Casimir bounds for a Heisenberg magnet on a graph of ten sites and ten bonds

Site i has spin sᵢ and spin vector Sᵢ (ħ = 1). Enclose the lowest eigenvalue E₀ of
  (a) H = 2S₁·S₂ + 4S₂·S₃ + S₂·S₄ + 2S₃·S₅ + S₄·S₆ + 2S₄·S₇ + S₅·S₈ + S₇·S₈ + S₈·S₉ + 4S₉·S₁₀, with all spins 1/2
  (b) H = 2S₁·S₂ + S₂·S₃ + 3S₂·S₄ + 2S₃·S₅ + 3S₄·S₆ + 3S₄·S₇ + S₅·S₈ + S₇·S₈ + 2S₈·S₉ + 2S₉·S₁₀, with all spins 1/2

Bounds are rounded outwards (lower ones down, upper ones up). Percentages come from the rounded numbers as printed.

(a) Giving each term its own lowest eigenvalue, E₀ ≥ −57/4. Larger blocks can do better, and the addition of angular momenta solves some of them.

If the spins of two groups of sites add up to p ≥ q, the scalar product of their spin vectors is at least −q(p + 1). Allowing stars (a site with some of its neighbours), write H as the sum of the left sides in
  S₄·S₇ ≥ −(1/2)·(3/2) = −3/4
  4S₉·S₁₀ ≥ −4·(1/2)·(3/2) = −3
  S₂·(S₁ + S₃) ≥ −(1/2)·2 = −1
  S₂·(S₁ + S₃ + S₄) ≥ −(1/2)·(5/2) = −5/4
  2S₃·(S₂ + S₅) ≥ −2·(1/2)·2 = −2
  S₄·(S₆ + S₇) ≥ −1
  S₈·(S₅ + S₇ + S₉) ≥ −5/4
The shared terms add up: 1 + 1 = 2 for S₄·S₇, S₁·S₂; 1 + 1 + 2 = 4 for S₂·S₃. So E₀ ≥ −41/4 = −10.25.

For an upper bound, take −2a + 3b + 2c − 2d, where a = (1,2)(3,5)(4,6)(7,8)(9,10), b = (1,6)(2,3)(4,7)(5,8)(9,10), c = (1,5)(2,3)(4,6)(7,8)(9,10), d = (1,2)(3,5)(4,7)(6,8)(9,10) are products of singlets (↑↓ − ↓↑)/√2. Between two of them, Sᵢ·Sⱼ is −3/4 or 3/4 times the overlap if their bonds link i to j in an odd or even number of steps, and otherwise 0. So
  ⟨a|H|a⟩ = (3/4)(−2 − 2 − 1 − 1 − 4) = −15/2
  ⟨a|b⟩ = −1/8, ⟨a|H|b⟩ = (−3/32)(−2 − 4 − 1 − 2 − 1 − 2 − 1 − 1 − 4) = 27/16
  ⟨a|c⟩ = −1/2, ⟨a|H|c⟩ = (−3/8)(−2 − 4 − 2 − 1 − 1 − 4) = 21/4
  ⟨a|d⟩ = 1/2, ⟨a|H|d⟩ = (3/8)(−2 − 2 − 1 − 2 − 1 − 4) = −9/2
  ⟨b|H|b⟩ = (3/4)(−4 − 2 − 1 − 4) = −33/4
  ⟨b|c⟩ = 1/4, ⟨b|H|c⟩ = (3/16)(−4 − 1 − 2 − 1 − 1 − 4) = −39/16
  ⟨b|d⟩ = −1/4, ⟨b|H|d⟩ = (−3/16)(−2 − 4 − 2 − 2 − 1 − 4) = 45/16
  ⟨c|H|c⟩ = (3/4)(−4 − 1 − 1 − 4) = −15/2
  ⟨c|d⟩ = −1/4, ⟨c|H|d⟩ = (−3/16)(−2 − 4 − 2 − 1 − 2 − 1 − 4) = 3
  ⟨d|H|d⟩ = (3/4)(−2 − 2 − 2 − 4) = −15/2
and ⟨H⟩ = [4·(−15/2) − 12·(27/16) − 8·(21/4) + 8·(−9/2) + 9·(−33/4) + 12·(−39/16) − 12·(45/16) + 4·(−15/2) − 8·3 + 4·(−15/2)]/[4 − 12·(−1/8) − 8·(−1/2) + 8·(1/2) + 9 + 12·(1/4) − 12·(−1/4) + 4 − 8·(−1/4) + 4] = −699/77 ≤ −9.0779.

Hence −10.25 ≤ E₀ ≤ −9.0779, a gap of 13% of the trial energy's depth below the spectrum's mean (at 0). Numerically (uncertified) E₀ ≈ −9.3129, so the lower bound has 80% of the slack.

(b) Term by term, E₀ ≥ −15.

Allowing stars, write H as the sum of the left sides in
  S₁·S₂ ≥ −3/4
  2S₃·S₅ ≥ −2·(1/2)·(3/2) = −3/2
  S₉·S₁₀ ≥ −3/4
  S₂·(S₁ + S₃ + S₄) ≥ −5/4
  S₄·(S₆ + S₇) ≥ −1
  2S₄·(S₂ + S₆ + S₇) ≥ −2·(1/2)·(5/2) = −5/2
  S₈·(S₅ + S₇ + S₉) ≥ −5/4
  S₉·(S₈ + S₁₀) ≥ −1
Here 1 + 1 = 2 for S₁·S₂, S₉·S₁₀, S₈·S₉; 1 + 2 = 3 for S₂·S₄, S₄·S₆, S₄·S₇. So E₀ ≥ −10.

For an upper bound, take 3a + 3b − 2c − 2d, where a = (1,2)(3,5)(4,6)(7,8)(9,10), b = (1,2)(3,5)(4,7)(6,8)(9,10), c = (1,6)(2,4)(3,5)(7,8)(9,10), d = (1,2)(3,5)(4,6)(7,10)(8,9). So
  ⟨a|H|a⟩ = (3/4)(−2 − 2 − 3 − 1 − 2) = −15/2
  ⟨a|b⟩ = 1/2, ⟨a|H|b⟩ = (3/8)(−2 − 2 − 3 − 3 − 1 − 2) = −39/8
  ⟨a|c⟩ = −1/2, ⟨a|H|c⟩ = (−3/8)(−2 − 3 − 2 − 3 − 1 − 2) = 39/8
  ⟨a|d⟩ = −1/2, ⟨a|H|d⟩ = (−3/8)(−2 − 2 − 3 − 1 − 2 − 2) = 9/2
  ⟨b|H|b⟩ = (3/4)(−2 − 2 − 3 − 2) = −27/4
  ⟨b|c⟩ = −1/4, ⟨b|H|c⟩ = (−3/16)(−2 − 3 − 2 − 3 − 3 − 1 − 2) = 3
  ⟨b|d⟩ = −1/4, ⟨b|H|d⟩ = (−3/16)(−2 − 2 − 3 − 3 − 1 − 2 − 2) = 45/16
  ⟨c|H|c⟩ = (3/4)(−3 − 2 − 1 − 2) = −6
  ⟨c|d⟩ = 1/4, ⟨c|H|d⟩ = (3/16)(−2 − 3 − 2 − 3 − 1 − 2 − 2) = −45/16
  ⟨d|H|d⟩ = (3/4)(−2 − 2 − 3 − 2) = −27/4
and ⟨H⟩ = [9·(−15/2) + 18·(−39/8) − 12·(39/8) − 12·(9/2) + 9·(−27/4) − 12·3 − 12·(45/16) + 4·(−6) + 8·(−45/16) + 4·(−27/4)]/[9 + 18·(1/2) − 12·(−1/2) − 12·(−1/2) + 9 − 12·(−1/4) − 12·(−1/4) + 4 + 8·(1/4) + 4] = −1887/220 ≤ −8.5772.

Hence −10 ≤ E₀ ≤ −8.5772, a gap of 17% of the trial energy's depth below the spectrum's mean (at 0). Numerically E₀ ≈ −8.9505, so the lower bound has 74% of the slack.